The saturation field of the spin-(3/2, ½) XX two-leg ladder with biquadratic exchange

Each cell n ∈ ℤ has spins aₙ and bₙ of lengths 3/2 and ½ (ħ = 1), and

H = H₀ − h Sᶻ_total, with H₀ = Σₙ [aˣₙaˣₙ₊₁ + aʸₙaʸₙ₊₁ + bˣₙbˣₙ₊₁ + bʸₙbʸₙ₊₁ + 1.5 (aˣₙbˣₙ + aʸₙbʸₙ) − 0.2 (aₙ·aₙ₊₁)²].

Bracket h_sat, the least h at which the polarized state is a ground state.

Bounds and percentage ranges are rounded outwards (lower ends down, upper ends up), but values after ≈ are rounded to the nearest. Excesses come from the printed numbers.

The polarized state has ⟨H₀⟩ = −1.0125 per cell. A magnon (one spin lowered by a step) of momentum k costs an eigenvalue of h + T, where the Hermitian matrix T has

T_aa = 0.9 + 2.1 cos k, T_bb = cos k, T_ab = 0.75√3.

With u = cos k, det(h + T) = h² + 3.1uh + 0.9h + 2.1u² + 0.9u − 1.6875. This is h² + 4h + 1.3125 at k = 0 and h² − 2.2h − 0.4875 at k = π. Over all k, the largest root in h occurs at k = π. Below it a magnon lowers the energy, so h_sat ≥ h₁ = (22 + √679)/20 ≈ 2.40288.

N magnons that change H₀ by E prove h_sat ≥ −E/N. A site named twice is lowered twice. On Bloch sums of the magnon pairs a₁a₁, a₁b₁, a₁a₂ and a₁a₃ with momentum 0, H₀ changes by [[−0.6, 1.5, 2.2√3, 0], [1.5, 0.9, 0, 0], [2.2√3, 0, 0.7, 2.1], [0, 0, 2.1, 1.8]], with lowest level at most −4.3652, so h_sat ≥ 2.1826, not yet above h₁. Each row below limits the span from the first magnon to the last, in sites ordered a₁, b₁, a₂, …, which cramps the larger N.

N | greatest span | states | momentum | mean span | h_sat ≥ | above h₁?
2 | 48 | 97 | 0 | 2.1 | 2.6312 | yes
3 | 24 | 601 | π | 3.5 | 2.7930 | yes
4 | 12 | 668 | 0 | 5.6 | 2.8205 | yes
5 | 8 | 496 | π | 5.7 | 2.6971 | yes
6 | 6 | 269 | 0 | 5.1 | 2.2518 | no

The four magnons favour a₁a₂a₃a₄ (4.6%), a₁a₂a₃a₃ (4.0%) and a₁a₁a₂a₃ (4.0%), with the rest spread over other configurations. A matrix-product state of bond dimension 16 has ⟨H₀⟩ ≤ −3.88727 and ⟨Sᶻ⟩ ≥ 1.03907 per cell, which gives h_sat ≥ (−1.0125 + 3.88727)/(2 − 1.03907) ≥ 2.9916.

From above, H is the sum of the translates of

K = aˣ₁aˣ₂ + aʸ₁aʸ₂ + bˣ₁bˣ₂ + bʸ₁bʸ₂ + (3/4) (aˣ₁bˣ₁ + aʸ₁bʸ₁ + aˣ₂bˣ₂ + aʸ₂bʸ₂) − (1/5) (a₁·a₂)² − h[(1/2) (aᶻ₁ + aᶻ₂ + bᶻ₁ + bᶻ₂)],

whose polarized state lies below all its states with 1, 2, 3 and 4 magnons beyond h ≈ 2.403, 3.286, 3.3523 and 2.791 respectively (no larger number needs more than the highest of these), so h_sat ≤ 3.353. Longer runs of sites, and added terms that cancel between translates, give these upper bounds:

best cluster tried of each length | equal shares | best terms added | excess over 2.9916 | time
a₁…b₂ | 3.353 | 3.353 | 12% | 0.08 s
a₁…a₃ | 3.449 | 3.199 | 6.9% | 0.2 s
a₁…b₃ | 3.398 | 3.180 | 6.3% | 0.6 s
b₁…b₄ | 3.457 | 3.156 | 5.5% | 4 s

So 2.9916 ≤ h_sat ≤ 3.156, which exceeds h₁ by 24.5 to 31.4%. The lower bound comes from the matrix-product state, and the upper from the row b₁…b₄, by separate certificates that are not printed.

With coupling g on (aₙ·aₙ₊₁)², and 2, 3 and 4 magnons kept within spans of only 32, 16 and 10 sites, which can understate or hide their binding:

g | h₁ | reached at | from 2 to 4 magnons | best upper bound on a₁…b₃
−0.1 | (31 + 2√199)/20 ≈ 2.9607 | k = π | 2.9767 (N = 2) | 3.0760
−0.3 | (13 + 2√181)/20 ≈ 1.9954 | k = π | 2.8693 (N = 3) | 3.3891
−0.4 | (4 + 7√19)/20 ≈ 1.7256 | k = π | 3.0747 (N = 3) | 3.6510
−0.6 | (−14 + √1831)/20 ≈ 1.4395 | k = π | 3.6557 (N = 3) | 4.2704
−0.8 | (−32 + √3379)/20 ≈ 1.3065 | k = π | 4.3313 (N = 3) | 4.9597